How much frustration a ferromagnet on the square-octagon lattice with the short diagonals of its octagons survives, J = (−0.25, J₂, −1)

Spins 1/2 sit on the infinite square-octagon lattice with the short diagonals of its octagons. Its 2D cell has four sites (A1 to A4), and A4(1,0) is A4 shifted by (1,0) cells. Each cell's 14 bonds form three symmetry classes:
class 1, J₁ = −0.25: A1–A2, A1–A4(1,0), A2–A3, A3–A4(1,0) (making squares)
class 2, J₂ > 0: A1–A3(0,−1), A2–A4 (making dimers)
class 3, J₃ = −1: A1–A2(1,0), A1–A2(0,−1), A1–A4, A1–A4(1,−1), A2–A3(−1,0), A2–A3(0,−1), A3–A4, A3–A4(1,1) (short diagonals, making separate nets)
H = Σ J Sᵢ·Sⱼ counts each bond once, with ħ = 1. Bound J₂*, the largest J₂ at which the fully polarized state is a ground state.

Bounds are rounded outwards (lower ones down, upper ones up). Gaps and percentages come from the printed bounds.

Let p₁, p₂, p₃ average the singlet projector Π = 1/4 − S·S by class. A cell's energy exceeds the polarized state's by p₁ − 2J₂p₂ + 8p₃. Three spins obey aΠ₁₂ + bΠ₂₃ ≥ Π₁₃/(1/a + 1/b) for a, b > 0, like conductances in series. The path A1–A4(1,0)–A3(0,−1) spans a class-2 bond. Sharing each ferromagnetic coupling among that path's symmetry copies gives 1/2 to its one class-1 bond and 4 to its one class-3 bond. So J₂* ≥ 1/(2 + 1/4) = 4/9.

To test a magnon, tilt the spins by small angles proportional to u = 1, −1, 1, 1 on A1, A2, A3, A4, changing sign with each step along the first or second axis. A bond's Π is then proportional to (Δu)², and by class Σ(Δu)² is 4 × 2² = 16, 2 × 2² = 8 and 0. So J₂* ≤ (0.25 × 16)/8 = 1/2 = 0.5.

Each of these optimized states lies below the polarized one for J₂ over its entry, by interval arithmetic.
state | J₂* ≤
eight unentangled spins, repeated by (1,1) (1,−1), with p₂ = 0.50 | 0.501
one 16-site cluster, repeated by (2,0) (0,2), with p₂ = 0.59 | 0.467
one 16-site cluster joined by four 4-site gates, repeated by (2,0) (0,2), with p₂ = 0.59 | 0.465
A search for compact bound states of two, three or four magnons found none that beats one magnon.

Spread the coefficients of p₁ − 2J₂p₂ + 8p₃ over a cluster to make an operator W, perhaps with added terms whose weights cancel over equivalent places. If W ≥ 0, then summing its symmetry copies shows that no state lies below the polarized one, so J₂* ≥ J₂. Here are six of 50 clusters tried with tuned weights, each the best trade-off of bound and simplicity in its size range, except V, picked as a weaker contrast:
I, A1 with three of its seven neighbours: A1, A3(0,−1), A2, A4(1,0)
II, a class-3 square with four of its 16 neighbours: A1, A4, A3(−1,−1), A2(0,−1), A2, A1(−1,0), A3(0,−1), A4(0,−1)
III, a triangle with seven of its eleven neighbours and one further site: A1, A2, A4, A3, A4(1,0), A3(0,−1), A1(0,1), A1(−1,0), A3(−1,−1), A2(0,−1), A4(0,−1)
IV, a class-1 bond with eight of its ten neighbours and two further sites: A1, A2, A4, A3(0,−1), A3, A4(1,0), A1(0,1), A2(1,0), A1(−1,0), A2(0,−1), A4(0,−1), A3(−1,−1)
V, a class-2 bond with its eight neighbours and two further sites: A1, A3(0,−1), A2, A2(0,−1), A4(1,0), A4(1,−1), A3, A1(0,−1), A4, A2(1,0), A4(0,−1), A2(1,−1)
VI, a class-1 bond with eight of its ten neighbours and four further sites: A1, A2, A4, A3(0,−1), A3, A4(1,0), A1(0,1), A2(1,0), A1(−1,0), A2(0,−1), A4(0,−1), A3(−1,−1), A1(0,−1), A2(−1,0)
The table has the best J₂ at which a search by Newton's method certified each, to 0.001, with the number of free weights in brackets.
cluster | sites | equal weights | tuned weights | added pair terms | added four-site terms | gap relative to 0.465 | seconds
I | 4 | 0.444 | none free | none free | none free | 4.5% | <0.1
II | 8 | 0.444 | none free | none free | none free | 4.5% | 0.3
III | 11 | 0.451 | 0.455 (21) | 0.456 (39) | not run | 1.9% | 20
IV | 12 | 0.452 | 0.456 (12) | 0.456 (20) | not run | 1.9% | 6
V | 12 | 0.437 | 0.444 (4) | 0.456 (7) | not run | 1.9% | 1
VI | 14 | 0.440 | 0.456 (14) | 0.457 (30) | not run | 1.7% | 41

At J₂ = 0.45, number the sites of IV from 1 to 12 and share out these weights evenly:
Π, class 1, total 1: 0.2 over 1–2; 0.3 over 1–6, 2–5; 0.2 over 3–9, 4–10; 0.2 over 5–6; 0.1 over 11–12
Π, class 2, total −0.9: −0.5 over 1–4, 2–3; −0.2 over 5–7, 6–8; −0.2 over 9–12, 10–11
Π, class 3, total 8: 1.8 over 1–3, 2–4; 1.2 over 1–8, 2–7; 0.9 over 1–10, 2–9; 1.5 over 3–5, 4–6; 0.7 over 3–12, 4–11; 1.1 over 5–8, 6–7; 0.8 over 9–11, 10–12
Interval Cholesky factorization proves W ≥ 0.0040 outside the polarized multiplet, where it vanishes, so J₂* ≥ 0.45. The table's 0.456 comes from a separate certificate at that J₂, with the weights tuned to seven decimals.

The best lower bound is the table's entry for VI with added pair terms, whose certificate isn't printed. So 0.457 ≤ J₂* ≤ 0.465. Cluster VI closes 61% of the distance from 4/9 to 0.465. The softest single magnon found would put the threshold at 0.500, which the state of one 16-site cluster joined by four 4-site gates proves too high by at least 0.035.